Choosing N-representability conditions beyond P, Q and G: 8 electrons in 7 orbitals of the anion [CH-]1OO1

The anion CHO₂⁻ (SMILES [CH-]1OO1, with its heavy atoms numbered from the left). Bond lengths in Å: C–O2 1.45; C–H 1.16. We keep 8 electrons in 7 localized RHF/cc-pVDZ orbitals, and freeze the other 16. Filled in the mean field: 1 = σ(C–O2), 2 = σ(C–H), 3 = p(O2), 4 = sp(C). Empty: 5 = σ*(C–O2), 6 = σ*(C–H), 7 = outer π(C–O2). Outer orbitals lie beyond the valence shells.

H = Σ h_pq E_pq + ½ Σ (pq|rs)(E_pq E_rs − δ_qr E_ps), where E_pq = a_p†a_q + b_p†b_q, and a and b annihilate up and down electrons. Our bounds are for this finite model, defined by these rounded integrals, with h_pq = h_qp, (pq|rs) = (qp|rs) = (rs|pq) and all others zero. Repulsion integrals under 15 were replaced by their mean field. All energies are in millihartree.
h11 = −4021, h22 = −3123, h33 = −3436, h44 = −2930, h55 = −3101, h66 = −2471, h77 = −1925, h12 = −106, h13 = 32, h14 = −85, h15 = 111, h16 = −14, h23 = 58, h24 = −168, h25 = −81, h26 = −434, h27 = −61, h34 = −54, h36 = −39, h37 = 374, h45 = −150, h46 = −28, h47 = 288, h56 = −50, h57 = 2, h67 = −27
(11|11) = 775, (11|22) = 357, (11|33) = 649, (11|44) = 378, (11|55) = 622, (11|66) = 382, (11|77) = 455, (22|22) = 672, (22|33) = 279, (22|44) = 405, (22|55) = 427, (22|66) = 611, (22|77) = 328, (33|33) = 790, (33|44) = 284, (33|55) = 506, (33|66) = 294, (33|77) = 469, (44|44) = 638, (44|55) = 485, (44|66) = 450, (44|77) = 413, (55|55) = 626, (55|66) = 464, (55|77) = 445, (66|66) = 611, (66|77) = 352, (77|77) = 412
(13|13) = 48, (15|15) = 157, (24|24) = 18, (25|25) = 24, (26|26) = 152, (35|35) = 20, (37|37) = 81, (45|45) = 52, (46|46) = 36, (47|47) = 65, (56|56) = 29, (57|57) = 16
(11|12) = 16, (11|15) = −114, (11|25) = 35, (11|26) = 78, (11|36) = 18, (11|37) = −112, (11|45) = 61, (11|46) = −16, (11|47) = −35, (11|56) = 34, (22|13) = −17, (22|15) = 74, (22|16) = 25, (22|24) = 21, (22|27) = 28, (22|36) = −20, (22|45) = −23, (22|46) = 48, (22|47) = −49, (22|67) = 20, (33|15) = −169, (33|16) = −18, (33|25) = 26, (33|26) = 41, (33|36) = 42, (33|37) = −151, (33|45) = 46, (33|56) = 26, (33|67) = −19, (44|15) = 95, (44|24) = 19, (44|25) = −20, (44|26) = 107, (44|27) = 16, (44|46) = −20, (44|47) = −120, (44|56) = −32, (44|57) = 15, (55|25) = 17, (55|26) = 114, (55|37) = −74, (55|45) = 34, (55|47) = −79, (66|15) = 84, (66|16) = 20, (66|26) = 26, (66|27) = 24, (66|36) = −19, (66|46) = 31, (66|47) = −70, (66|67) = 25, (77|15) = −27, (77|26) = 60, (77|37) = −57, (77|45) = 15, (77|46) = −15, (77|47) = −54
(13|35) = −25, (13|57) = 17, (14|15) = 17, (14|45) = 22, (15|16) = 17, (15|26) = 34, (15|36) = −22, (15|37) = 65, (15|47) = −33, (15|67) = 16, (24|26) = 18, (24|46) = 18, (25|56) = 23, (26|47) = −38, (36|37) = −15, (45|46) = −20

How cheaply can we bound the energy E of the lowest singlet to within 1? The variational 2-RDM (two-electron reduced density matrix) lower bound, or bootstrap, is a semidefinite program. Its unknowns are the one- and two-body moments (expectation values), and it minimizes ⟨H⟩ under conditions that the true state meets. The moments that it finds, the minimizer, need not be those of any state. They can be taken real, and averaged over spin rotations. We start with the sum rules ⟨N⟩ = 8, ⟨E_pq N⟩ = 8⟨E_pq⟩ and ⟨S²⟩ = 0, and with ⟨O†O⟩ ≥ 0 for every O that removes two electrons (the P condition), adds two (Q) or moves one (G). At each step we try further conditions, going on to larger ones, up to a limit, if none gains much. We shortlist them by their results, and from that list keep the cheapest that meets the target, or else the cheapest that gains at least two thirds as much as the best.

For orbital 1, say, α1 = a1†a1, β1 = b1†b1, α1′ = 1 − α1, n1 = E11, m1 = 2 − n1, S1 is its spin, and z1, s1 and d1 project on zero, single and double occupation. A configuration lists the number of electrons in each orbital. The upper bound comes from a truncated configuration-interaction (CI) trial state, here multireference CISD (up to two electrons moved from 2222000 or 2022020), at −14920.33. Its main configurations, with their weights rounded down, are 2222000 97.1%, 2022020 0.92%, 0222200 0.72%, 1212101 0.26%, 2220200 0.18%, 2121011 0.09%. We build several such states with the help of full CI, which is affordable here, and pick one with a small error. Full CI also guides the search, by showing how much is left to gain. Numbers are computed in floating point unless they are called proved. Proved bounds are rounded outwards. Unproved energies and gains can be off by 1 in their last digit, as we round them so that they add up. Working uses the printed numbers, an expectation value given without working uses the unrounded moments, and a 0 may be a small number rounded.

Step 1. P, Q and G give −14926.90, which leaves a gap of 6.57. We show a few of the moments, rounded, in units of 10⁻⁴. We mostly pick ones that differ a lot from the trial state's, or that a test below depends on.
moment | meaning | trial state | minimizer
z2 | σ(C–H) empty | 96 | 111
m1n6 | holes in σ(C–O2) times electrons in σ*(C–H) | 20 | 153
m3n7 | holes in p(O2) times electrons in outer π(C–O2) | 64 | 137
m4n7 | holes in sp(C) times electrons in outer π(C–O2) | 44 | 175
n5n6 | electrons in σ*(C–O2) times electrons in σ*(C–H) | 26 | 176
E73² | a pair from p(O2) to outer π(C–O2) | −581 | −894
E52E65 | electrons from σ(C–H) to σ*(C–O2) and from σ*(C–O2) to σ*(C–H) | 4 | −34
Against the trial state, the minimizer changes the terms of H that move no electrons by +10.2. Among the others, it saves most on moving a pair from p(O2) to outer π(C–O2) (−2.5), then a pair from sp(C) to outer π(C–O2) (−1.7), then two electrons from σ(C–H) and sp(C) to σ*(C–H) and outer π(C–O2) (−1.7).
With K = n5 + n6 + n7 electrons excited, ⟨K(K − 1)⟩/⟨K⟩ would be 1 for double excitations alone. It is 1.01 in the trial state and 1.98 in the minimizer, whose excitations come in larger bunches.

To find the numbered tests, we scan thousands of simple inequalities at the minimizer, and pick a few that it breaks, favouring short ones with a large estimated gain. For contrast, we sometimes add one that it meets.

(1) An odd number of electrons in p(O2), sp(C) and outer π(C–O2) leaves a net spin. With Y = m3 + m4 − n7 − 1 and T = S3 + S4 + S7, Y + 2Tz is odd, so its square is at least 1, and averaging over rotations gives 3Y² + 4T² ≥ 3.
⟨Y²⟩ = ⟨1 − m3 − m4 + 3 n7 + 2 z3 + 2 z4 + 2 d7 + 2 m3m4 − 2 m3n7 − 2 m4n7⟩ = 10000 − 90 − 143 + 3(109) + 2(25) + 2(65) + 2(39) + 2(106) − 2(137) − 2(175) = 9940
⟨T²⟩ = ⟨¾ s3 + ¾ s4 + ¾ s7 + 2 S3·S4 + 2 S3·S7 + 2 S4·S7⟩ = ¾(40) + ¾(12) + ¾(30) + 2(2) + 2(−22) + 2(−5) = 11.5
⟨3Y² + 4T² − 3⟩ = 3(9940) + 4(11.5) − 30000 = −134, which is impossible. The trial state gives 4.3.

Erdahl's T2 condition is ⟨O†O + OO†⟩ ≥ 0 for any sum O of products of a creator followed by two annihilators. The three-body terms cancel.
(2) This tests the amplitude for moving an electron from σ(C–H) to σ*(C–H) with the T2 operators u = b2†a2a6 and v = b5†a2a5, writing (u,v) for ⟨u†v + vu†⟩.
(u,u) = ⟨α2β2′α6 + α2′β2α6′⟩ = ⟨½ m2 − z2 + ⅔ S2·S6⟩ = ½(239) − 111 + ⅔(−14) ≈ −0.8, which is already impossible
(v,v) = ⟨α2α5β5′ + α2′α5′β5⟩ = ⟨½ n5 − d5 + ⅔ S2·S5⟩ = ½(318) − 123 + ⅔(−5) ≈ 33
(u,v) = ⟨−a6†b5†b2a5⟩ = ⟨−⅙ E62n5 − ⅓ E52E65⟩ = −⅙(−25) − ⅓(−34) = 15.5
For O = 3u − v, (O,O) = 9(−0.8) + 33 − 6(15.5) ≈ −67, which is impossible. The trial state gives 62.

(3) X = m2 + n7 − n6 takes integer values, so X² ≥ X.
⟨X⟩ = ⟨m2 + n7 − n6⟩ = 239 + 109 − 281 = 67
⟨X²⟩ = ⟨m2 + n6 + n7 + 2 z2 + 2 d6 + 2 d7 − 2 m2n6 + 2 m2n7 − 2 n6n7⟩ = 239 + 281 + 109 + 2(111) + 2(119) + 2(39) − 2(454) + 2(43) − 2(122) = 101
⟨½X(X − 1)⟩ = ½(101) − ½(67) = 17, so it holds. The trial state gives 54.

T1 is like T2, but for products of three annihilators. T2′ extends T2 by letting each of its two squares add its own single annihilators, on any of the same orbitals, to O. Braces limit O to some orbitals. Three sets in braces give the orbitals for each of O's three factors. Doublet or quartet limits O to that spin. We can ask that a few orbitals have a positive reduced density matrix, with only the electron numbers and spins that the other orbitals can complete. Its higher moments are new unknowns, shared with any other condition on those orbitals.
A condition's cost is its number of Lagrange multipliers: one for an equation or inequality, and r(r + 1)/2 for each spin block with r rows, which makes 3724 for P, Q and G. Its least eigenvalue is that of its matrix at the current minimizer, in the moments' units, with a row for each distinct product of operators. Its gain is the rise in the bound when we add it and solve again. A density matrix has a row for each allowed state. Higher moments are chosen to make the least eigenvalue as large as possible, even where kept conditions share them.
To search for good orbitals for a type of condition, we estimate the gains of many choices, solve with up to three of the most promising, and list the best. Other candidates may just take the orbitals of a numbered test. In all we solve with 28 conditions, and list 12. From a long list like this one we also drop some at random, but never the best of all.
condition | cost | least eigenvalue | gain
(1) alone | 1 | – | 0.12
(1) for every choice of orbitals | 35 | – | 0.15
T2 on {2,5}†{2}{5,6} | 46 | −7.3 | 0.11
T2′ on {3,4} | 81 | −8.2 | 0.05
(3) for every choice of orbitals | 105 | – | 0.00
quartet T2 on {2,3,4,6,7}†{3,7}{4,7} | 120 | −11 | 0.35
doublet T2 on {2,4}†{3,4}{6,7} | 136 | −11 | 0.14
T1 on {6,7}{2,3,4}{2,3,4,7} | 423 | −15 | 0.68
T1 on {3,4,5,6,7} | 875 | −31 | 1.00
density matrix of {2,4,6,7} | 902 | −0.57 | 1.25
doublet T2 on {2,3,4,6}†{3,4}{4,6,7} | 990 | −17 | 0.66
T2′ on {3,4,6,7}†{2,4}{3,7} | 1039 | −17 | 0.54
We keep T1 on {3,4,5,6,7}, and the gap falls to 5.57.

Step 2.
moment | meaning | trial state | minimizer
m2n5 | holes in σ(C–H) times electrons in σ*(C–O2) | 21 | 160
m2n6 | holes in σ(C–H) times electrons in σ*(C–H) | 405 | 454
m4n6 | holes in sp(C) times electrons in σ*(C–H) | 59 | 124
n5n6 | electrons in σ*(C–O2) times electrons in σ*(C–H) | 26 | 174
E73² | a pair from p(O2) to outer π(C–O2) | −581 | −794
⟨K(K − 1)⟩/⟨K⟩ is 1.88, against 1.01 in the trial state.

(4) This tests the amplitude for moving a pair from σ(C–O2) to σ*(C–O2) with the T1 operators u = a2a6b6, v = a2a5b5 and w = a1b1a2.
(u,u) = ⟨α2α6β6 + α2′α6′β6′⟩ = ⟨½ m2 + d6 − ½ m2n6⟩ = ½(239) + 115 − ½(454) = 7.5
(v,v) = ⟨α2α5β5 + α2′α5′β5′⟩ = ⟨½ m2 + d5 − ½ m2n5⟩ = ½(239) + 123 − ½(160) = 162.5
(w,w) = ⟨α1β1α2 + α1′β1′α2′⟩ = ⟨1 − m1 − ½ m2 + z1 + ½ m1m2⟩ = 10000 − 236 − ½(239) + 88 + ½(122) = 9793.5
(u,v) = ⟨a6†b6†b5a5⟩ = ⟨½ E65²⟩ = ½(88) = 44
(u,w) = ⟨a6†b6†b1a1⟩ = ⟨½ E61²⟩ = ½(135) = 67.5
(v,w) = ⟨a5†b5†b1a1⟩ = ⟨½ E51²⟩ = ½(−1777) = −888.5
For O = 20u − 10v − w, (O,O) = 400(7.5) + 100(162.5) + 9793.5 − 400(44) − 40(67.5) + 20(−888.5) = −9026.5, which is impossible. The trial state gives 6877.

(5) An odd number of electrons in σ(C–H), sp(C) and σ*(C–H) leaves a net spin. With Y = m2 + m4 − n6 − 1 and T = S2 + S4 + S6, Y + 2Tz is odd, so 3Y² + 4T² ≥ 3.
⟨Y²⟩ = ⟨1 − m2 − m4 + 3 n6 + 2 z2 + 2 z4 + 2 d6 + 2 m2m4 − 2 m2n6 − 2 m4n6⟩ = 10000 − 239 − 131 + 3(269) + 2(111) + 2(56) + 2(115) + 2(49) − 2(454) − 2(124) = 9943
⟨T²⟩ = ⟨¾ s2 + ¾ s4 + ¾ s6 + 2 S2·S4 + 2 S2·S6 + 2 S4·S6⟩ = ¾(18) + ¾(20) + ¾(39) + 2(−6) + 2(−14) + 2(2) = 21.75
⟨3Y² + 4T² − 3⟩ = 3(9943) + 4(21.75) − 30000 = −84, which is impossible. The trial state gives 96.

We solve with 19 conditions, and list 10.
condition | cost | least eigenvalue | gain
(5) for every choice of orbitals | 35 | – | 0.03
T1 on {2}{1,5,6}{1,5,6} | 51 | −18 | 0.17
T2′ on {3,4} | 81 | −9.7 | 0.09
density matrix of {2,4,6} | 105 | −0.49 | 0.22
density matrix of {1,2,6} | 105 | −2.2 | 0.47
doublet T2 on {1,2,6}†{2,6}{1,2,6} | 300 | −20 | 0.16
T2 on {1,2,6}†{1,6}{2,5,6} | 681 | −21 | 0.30
density matrix of {1,2,5,6} | 902 | −0.96 | 0.93
density matrix of {2,4,6,7} | 902 | −0.45 | 0.83
T1 on {2,4}{1,2,5,6}{1,2,5,6,7} | 1082 | −25 | 0.81
We keep the density matrix of {1,2,5,6}, and the gap falls to 4.64.

Step 3. The unit is now 10⁻⁵.
moment | meaning | trial state | minimizer
z3 | p(O2) empty | 107 | 215
z4 | sp(C) empty | 384 | 544
m3m4 | holes in p(O2) times holes in sp(C) | 5 | 568
n6n7 | electrons in σ*(C–H) times electrons in outer π(C–O2) | 120 | 883
E62E74 | electrons from σ(C–H) to σ*(C–H) and from sp(C) to outer π(C–O2) | 6075 | 8224
⟨K(K − 1)⟩/⟨K⟩ is 1.55, against 1.01 in the trial state.

(6) This tests the amplitude for moving an electron from σ*(C–H) to outer π(C–O2) with the T2 operators u = b3†a3a7, v = b4†a4a7 and w = b3†a3a6.
(u,u) = ⟨α3β3′α7 + α3′β3α7′⟩ = ⟨½ m3 − z3 + ⅔ S3·S7⟩ = ½(794) − 215 + ⅔(−256) ≈ 11.3
(v,v) = ⟨α4β4′α7 + α4′β4α7′⟩ = ⟨½ m4 − z4 + ⅔ S4·S7⟩ = ½(1322) − 544 + ⅔(−154) ≈ 14.3
(w,w) = ⟨α3β3′α6 + α3′β3α6′⟩ = ⟨½ m3 − z3 + ⅔ S3·S6⟩ = ½(794) − 215 + ⅔(−89) ≈ 123
(u,v) = ⟨−a3†b4†b3a4⟩ = ⟨⅔ S3·S4⟩ = ⅔(69) = 46
(u,w) = ⟨−a7†a6α3′ + a7†a6β3′⟩ = ⟨⅙ E76m3 − ⅓ E73E36⟩ = ⅙(−185) − ⅓(−290) ≈ 66
(v,w) = 0
For O = 3u − 2v − w, (O,O) = 9(11.3) + 4(14.3) + 123 − 12(46) − 6(66) + 4(0) ≈ −666, which is impossible. The trial state gives 227. Mixing in 666/893 ≈ 75% of the trial state would repair it, so alone it can close at most that much of the gap.

We solve with 27 conditions, and list 12.
condition | cost | least eigenvalue | gain
(6) alone | 1 | – | 0.09
T2′ on {3,4} | 81 | −79 | 0.06
density matrix of {3,4,7} | 105 | −8.6 | 0.30
quartet T2 on {2,3,4,7} | 300 | −83 | 0.31
doublet T2 on {2,4,7}†{3}{4,5,6,7} | 300 | −92 | 0.16
T1 on {2,4}{6,7}{3,4,5} | 308 | −74 | 0.19
density matrix of {3,4,6,7} | 902 | −3.3 | 0.71
density matrix of {2,4,6,7} | 902 | −4.0 | 0.51
T2 on {1,2,3,4}†{3,4}{4,5,6,7} | 2236 | −139 | 0.51
T1 on {1,3,4,5,6,7} | 2695 | −150 | 0.85
T1 on {5,6,7}{1,2,3,4}{1,4,6,7} | 2724 | −109 | 0.58
doublet T2 on {1,2,3,4,7}†{3,4}{4,5,6,7} | 2850 | −154 | 0.55
We keep the density matrix of {3,4,6,7}, and the gap falls to 3.93.

Step 4. The unit is now 10⁻⁴.
moment | meaning | trial state | minimizer
m1m4 | holes in σ(C–O2) times holes in sp(C) | 10 | 68
m4n5 | holes in sp(C) times electrons in σ*(C–O2) | 103 | 182
n5n7 | electrons in σ*(C–O2) times electrons in outer π(C–O2) | 36 | 108
E51² | a pair from σ(C–O2) to σ*(C–O2) | −1693 | −1790
E62E74 | electrons from σ(C–H) to σ*(C–H) and from sp(C) to outer π(C–O2) | 608 | 799
Against the trial state, the minimizer changes the terms of H that move no electrons by +7.7. Among the others, it saves most on moving a pair from σ(C–O2) to σ*(C–O2) (−1.5), then two electrons from σ(C–H) and sp(C) to σ*(C–H) and outer π(C–O2) (−1.5), then a pair from p(O2) to outer π(C–O2) (−1.3).
⟨K(K − 1)⟩/⟨K⟩ is 1.49, against 1.01 in the trial state.

We solve with 14 conditions, and list 7.
condition | cost | least eigenvalue | gain
T2′ on {1,4,5} | 606 | −4.7 | 0.03
quartet T2 on {2,4,5,6}†{1,4,5,6}{2,4,5,6} | 820 | −7.4 | 0.13
T2 on {1,4,5,7}†{1,4}{1,4,5,6,7} | 2486 | −8.1 | 0.08
T1 on {1,3,4,5,6,7} | 2695 | −16 | 0.53
T2′ on {2,4,5,6} | 2928 | −9.0 | 0.14
quartet T2 on {1,3,4,5,7}†{1,3,4,5,6,7}{2,3,4,5,6,7} | 5565 | −14 | 1.02
all of T1 | 6958 | −21 | 1.39
We keep quartet T2 on {1,3,4,5,7}†{1,3,4,5,6,7}{2,3,4,5,6,7}, and the gap falls to 2.91.

Step 5.
moment | meaning | trial state | minimizer
m4 | holes in sp(C) | 103 | 133
n5 | electrons in σ*(C–O2) | 255 | 304
n5n6 | electrons in σ*(C–O2) times electrons in σ*(C–H) | 26 | 77
E51² | a pair from σ(C–O2) to σ*(C–O2) | −1693 | −1756
E73² | a pair from p(O2) to outer π(C–O2) | −581 | −693
⟨K(K − 1)⟩/⟨K⟩ is 1.35, against 1.01 in the trial state.

We solve with 14 conditions, and list 8.
condition | cost | least eigenvalue | gain
density matrix of {2,4,5,6} | 902 | −0.22 | 0.32
T1 on {3,4,6}{4,5,7}{1,2,4,5} | 1816 | −6.9 | 0.20
quartet T2 on {1,2,4,5,6,7}†{1,4,5,6}{2,4,5,6} | 1830 | −4.2 | 0.08
T2 on {2,4,6,7}†{2,4,6}{2,4,6,7} | 2130 | −4.3 | 0.02
all of T1 | 6958 | −11 | 0.58
quartet T2 | 10878 | −7.1 | 0.67
T2 on {1,2,3,4,5,6,7}†{4,5,6,7}{2,4,5,6,7} | 16681 | −9.6 | 0.20
T2 on {2,3,4,5,6,7}†{1,3,4,5,7}{1,2,3,4,5,6,7} | 43845 | −9.2 | 0.79
We keep all of T1, and the gap falls to 2.33.

Step 6.
moment | meaning | trial state | minimizer
m3 | holes in p(O2) | 55 | 73
n5 | electrons in σ*(C–O2) | 255 | 291
n5n6 | electrons in σ*(C–O2) times electrons in σ*(C–H) | 26 | 63
E51² | a pair from σ(C–O2) to σ*(C–O2) | −1693 | −1757
E73² | a pair from p(O2) to outer π(C–O2) | −581 | −696
⟨K(K − 1)⟩/⟨K⟩ is 1.25, against 1.01 in the trial state.

We solve with 5 conditions, and list 4.
condition | cost | least eigenvalue | gain
density matrix of {1,2,4,6} | 902 | −0.02 | 0.05
T2′ on {2,3,4,6,7} | 10455 | −3.0 | 0.07
quartet T2 | 10878 | −3.6 | 0.31
T2 on {2,3,4,5,6,7}†{1,3,4,5,7}{1,2,3,4,5,6,7} | 43845 | −4.0 | 0.42
We keep quartet T2, and the gap falls to 2.02.

Step 7.
moment | meaning | trial state | minimizer
m4 | holes in sp(C) | 103 | 122
n5 | electrons in σ*(C–O2) | 255 | 289
n5n6 | electrons in σ*(C–O2) times electrons in σ*(C–H) | 26 | 57
E51² | a pair from σ(C–O2) to σ*(C–O2) | −1693 | −1752
E73² | a pair from p(O2) to outer π(C–O2) | −581 | −676
Against the trial state, the minimizer changes the terms of H that move no electrons by +4.94. Among the others, it saves most on moving a pair from σ(C–O2) to σ*(C–O2) (−0.94), then a pair from p(O2) to outer π(C–O2) (−0.77), then an electron from σ(C–O2) to σ*(C–O2) (−0.69).
⟨K(K − 1)⟩/⟨K⟩ is 1.21, against 1.01 in the trial state.

A triangle inequality says that the probabilities of an occupation pattern on three spin orbitals and of its opposite have a nonnegative sum.
condition | cost | least eigenvalue | gain
all triangle inequalities | 728 | 0.35 | 0.00
T2 on {2,3,4,5,6,7}†{3,4,5,6,7}{1,2,3,4,5,7} | 42240 | −2.1 | 0.20
We keep T2 on {2,3,4,5,6,7}†{3,4,5,6,7}{1,2,3,4,5,7}, and the gap falls to 1.82.

We stop here, as the conditions have grown too costly.

These seven additions cost 68320, and fall short of the target. Leaving out each addition in turn would lose 0.00, 0.03, 0.00, 0.00, 0.10, 0.06 and 0.20. For comparison, P, Q and G would leave 3.00 with all of T1 at a cost of 6958, or 0.92 with all of T2′ at a cost of 74781.

For the conditions that we kept, the Lagrange multipliers write H as a constant plus terms with nonnegative expectation values (a sum-of-squares certificate, too long to print). Rounding them and the trial state, checking in exact arithmetic and rounding the result outwards proves −14922.15 ≤ E ≤ −14920.33.
Evaluating the certificate in the trial state shows where the remaining gap is, rounded so as to add up: 0.03 in P, 0.21 in Q, 0.82 in G, 0.06 in the density matrix of {1,2,5,6}, 0.11 in all of T1, 0.20 in quartet T2 and 0.39 in T2 on {2,3,4,5,6,7}†{3,4,5,6,7}{1,2,3,4,5,7}. The other conditions have under 0.01 each. Full CI gives −14921.14, so 0.81 of the gap is the trial state's own error.